Partition function of an Ising antiferromagnet on the Heawood graph

Spins σ = ±1 on sites a to n have H = −ΣJσσ′ over 21 bonds.
J = −1: ab, af, an, bk, ch, de, dm, ef, ej, gh, gl, ij, jk, kl, lm, mn
J = −2: bc, cd, fg, hi, in
Bound ln Z at kT = 2.

Bounds are rounded outwards (lower ones down, upper ones up), and the gaps between them come from the printed numbers.

As a trial state, keep only the tree an, bc, bk, cd, ch, dm, ej, fg, gh, hi, ij, in, kl. Correlations multiply along it, with t₁ = tanh(1/2) = 0.4621 and t₂ = tanh(1) = 0.7616, so the other bonds' J⟨σσ⟩ are: ab via nihc, t₁²t₂³; af via nihg, t₁²t₂³; de via chij, t₁³t₂²; ef via jihg, t₁³t₂²; gl via hcbk, t₁⁴t₂; jk via ihcb, t₁³t₂²; lm via kbcd, t₁³t₂²; mn via dchi, t₁²t₂³. Gibbs–Bogoliubov adds (t₁⁴t₂ + 4t₁³t₂² + 3t₁²t₂³)/T to 14 ln 2 + 8 ln cosh(1/2) + 5 ln cosh(1), so ln Z ≥ 13.107. Retuning the tree's correlations gives 14.027, with ch moving most, to −0.99.

If a random tree contains each bond with probability ρ, then H is the mean of tree models with couplings J/ρ, and convexity bounds ln Z from above. With the two trees
af, bc, bk, cd, ch, de, ef, fg, gl, hi, ij, in, mn
ab, an, bc, cd, dm, ej, fg, gh, hi, in, jk, kl, lm
equally likely, ln Z ≤ 14 ln 2 + 13 ln cosh(1) ≤ 15.344. Weighting all spanning trees by Π|J| makes ρ = |J| times the effective resistance: it runs from about 0.54 on ch to about 0.76 on fg. The unrounded values give 15.463.

Any n sites can hold Σρ ≤ n − 1, and within that limit the best ρ evens out |J|/ρ. The densest part is the whole graph, with Σ|J| = 26 for 13 tree bonds. So ln Z ≤ 14 ln 2 + 13 ln cosh(1) ≤ 15.344, whatever the signs.

Splitting Z by the relative signs of some spins merges them into one, which feels the sum of their fields. Each line bounds one branch's ln Z with its own best ρ, after any constant ΣJσσ′/T among the merged spins.
b = d: field −a − 4c − e − k − m; 13 ln 2 + ln cosh(2) + 11 ln cosh(1) ≤ 15.10751
b = −d: field −a + e − k + m; 13 ln 2 + 3 ln cosh(1) + 8 ln cosh(15/16) + ln cosh(1/2) ≤ 13.52860
b = d = f: field −2a − 4c − 2e − 2g − k − m; 12 ln 2 + ln cosh(2) + 10 ln cosh(11/10) ≤ 14.7622
b = d = −f: field −4c + 2g − k − m; 12 ln 2 + ln cosh(2) + 8 ln cosh(1) + 2 ln cosh(1/2) ≤ 13.3533
b = −d = f: field −2a − 2g − k + m; 12 ln 2 + 9 ln cosh(1) + 2 ln cosh(1/2) ≤ 12.4621
b = −d = −f: field 2e + 2g − k + m; 12 ln 2 + 9 ln cosh(1) + 2 ln cosh(1/2) ≤ 12.4621
b = d = f = l: field −2a − 4c − 2e − 3g − 2k − 2m; 11 ln 2 + ln cosh(2) + ln cosh(3/2) + 5 ln cosh(6/5) + 3 ln cosh(7/6) ≤ 14.472
b = d = f = −l: field −2a − 4c − 2e − g; 11 ln 2 + ln cosh(2) + 7 ln cosh(1) + 2 ln cosh(1/2) ≤ 12.227
b = d = −f = l: field −4c + g − 2k − 2m; 11 ln 2 + ln cosh(2) + 7 ln cosh(1) + 2 ln cosh(1/2) ≤ 12.227
b = d = −f = −l: field −4c + 3g; 11 ln 2 + ln cosh(2) + ln cosh(3/2) + 3 ln cosh(1) + 5 ln cosh(1/2) ≤ 11.707
b = −d = f = l: field −2a − 3g − 2k; 11 ln 2 + ln cosh(3/2) + 6 ln cosh(1) + 3 ln cosh(1/2) ≤ 11.444
b = −d = f = −l: field −2a − g + 2m; 11 ln 2 + 6 ln cosh(1) + 4 ln cosh(1/2) ≤ 10.708
b = −d = −f = l: field 2e + g − 2k; 11 ln 2 + 5 ln cosh(1) + 2 ln cosh(3/4) + 3 ln cosh(1/2) ≤ 10.671
b = −d = −f = −l: field 2e + 3g + 2m; 11 ln 2 + ln cosh(3/2) + 6 ln cosh(1) + 3 ln cosh(1/2) ≤ 11.444
The table sums Z over these branches and those of further splits, giving each its own retuned tree for the lower bound. The spins are picked greedily for the upper bound, in an untimed search. Gaps are relative to ln Z − 14 ln 2, which by enumeration is 4.745.
spins merged | ln Z ≥ | ln Z ≤ | gap | time
bd | 14.193 | 15.295 | 23% | 0.2 s
bdf | 14.282 | 15.131 | 18% | 0.2 s
bdfl | 14.355 | 14.821 | 9.8% | 0.4 s
bdflh | 14.390 | 14.791 | 8.5% | 0.6 s
bdflhn | 14.423 | 14.561 | 2.9% | 0.6 s
bdflhnj | 14.449 | 14.450 | 0.021% | 0.2 s

Of 28 rings of 6 bonds, none is frustrated. Enumeration gives the levels −26 (×2), −20 (×12), −18 (×22), −16 (×46), … and ln Z = 14.449. Bethe's choice ρ = 1 gives 13.795, which the bounds already show to be too low. At other temperatures, without branching, ln Z is bounded as follows.
T | tree ≥ | exact | reweighted ≤
8 | 9.92 | 9.98 | 10.11
4 | 10.56 | 10.82 | 11.27
1 | 26.70 | 26.71 | 26.93
1/2 | 52.69 | 52.69 | 52.70